Casimir bounds for spins 2 on a triangular trapezohedron

All 8 sites have spin s = 2. H = Σ J Sᵢ·Sⱼ over 12 bonds:
J = 3 on 1–2, 1–6, 2–3, 3–4, 4–5, 5–6
J = 1 on 1–7, 2–8, 3–7, 4–8, 5–7, 6–8
Bound E₀, the lowest of its 390,625 energies, by splitting H into solvable pieces.

Bounds are rounded outwards (lower ones down, upper ones up). Gaps, the slack and its shares come from the printed numbers.

If H is a sum of pieces, E₀ is at least the sum of their lowest eigenvalues. S(A) sums the spins on the sites A, so S(A)² = Σ s(s+1) + 2Σ Sᵢ·Sⱼ. Two such spins of sizes a and b, coupled to c (written a ⊗ b → c), have S(A)·S(B) = [c(c+1) − a(a+1) − b(b+1)]/2. Images are under the 12 symmetries generated by (2 6)(3 5) and (1 2 3 4 5 6)(7 8).

Minimizing each bond, E₀ ≥ −6×3×2×(2 + 1) − 6×2×(2 + 1) = −144. That would need S₁·S(2,6,7) = −3×6 = −18, below its minimum −14.

A star is a site with some of its neighbours. A linear program shares the couplings among stars:
  S₁·S(2,6,7) ≥ −2×(6 + 1) = −14; likewise S₂·S(1,3,8), S₃·S(2,4,7), S₄·S(3,5,8), S₅·S(4,6,7) and S₆·S(1,5,8)
  0.5 S₁·S(2,6) ≥ −0.5×2×(4 + 1) = −5; likewise S₂·S(1,3), S₃·S(2,4), S₄·S(3,5), S₅·S(4,6) and S₆·S(1,5)
Pairs in several pieces get their full J: 2×1 + 2×0.5 = 3 on 1–2 (and pairs equivalent by symmetry). So E₀ ≥ −6×14 − 6×5 = −114. Bicliques such as S(1,3)·S(2,7) gain nothing.

Any state's mean energy bounds E₀ from above. A collinear state with 2, 4, 6, 7 down satisfies every bond and gives −6×12 − 6×4 = −96. In a coupled state Sᵢ acts as gᵢS(A) (projection theorem), with g = 1 at first. Joining A to B adds the energy K times the product S(A)·S(B), where K = Σ J gᵢgⱼ over the bonds between them:
  Align S(1,3,8) to 6: g = 1/3.
  Align S(4,6,7) to 6: g = 1/3.
  S(4,6,7) with S₅, 6 ⊗ 2 → 4: product (20 − 42 − 6)/2 = −14, K = 2×3×(1/3) + 1×(1/3) = 7/3, energy −98/3; g scales by (42 − 14)/20 = 7/5 and −2/5.
  S(1,3,8) with S(4,5,6,7), 6 ⊗ 4 → 2: product (6 − 42 − 20)/2 = −28, K = 2×3×(1/3)×(7/15) + 4×1×(1/3)×(7/15) = 14/9, energy −392/9; g scales by (42 − 28)/6 = 7/3 and −4/3.
  S(1,3…8) with S₂, 2 ⊗ 2 → 0: product (0 − 6 − 6)/2 = −6, K = 2×3×(7/9) + 1×(7/9) = 49/9, energy −98/3.
So E₀ ≤ −2×98/3 − 392/9 = −980/9, with S = 0.

method | certified E₀ | relative gap to −110.86
12 bonds | ≥ −144.00 | 30%
+ 32 stars | ≥ −114.00 | 2.8%
+ 6 bicliques | ≥ −114.00 | 2.8%
+ mixtures of S(A)², S(B)², S(A)·S(B) (<0.1 s) | ≥ −114.00 | 2.8%
SDP, ⟨O†O⟩ ≥ 0 for O linear in the spins (6 moments, <0.1 s) | ≥ −144.01 | 30%
SDP, O quadratic (59 moments, <0.1 s) | ≥ −110.98 | 0.11%
collinear | ≤ −96.00 | 13%
coupled | ≤ −108.88 | 1.8%
matrix-product state (80 multiplets kept, S = 0, 0.9 s) | ≤ −110.86 | 0

Uncertified ⟨Sᵢ·Sⱼ⟩, averaged over images, in the matrix-product state (coupled state in brackets): −4.69 (−4.56) on 1–2, −4.42 (−4.46) on 1–7. The last split's slack, −110.86 + 114 = 3.14, divides among its pieces by how far their means in that state (from unrounded correlations) exceed their minima:
piece | mean | minimum | share with images
0.5 S₁·S(2,6) | −4.686 | −5 | 60%
S₁·S(2,6,7) | −13.792 | −14 | 40%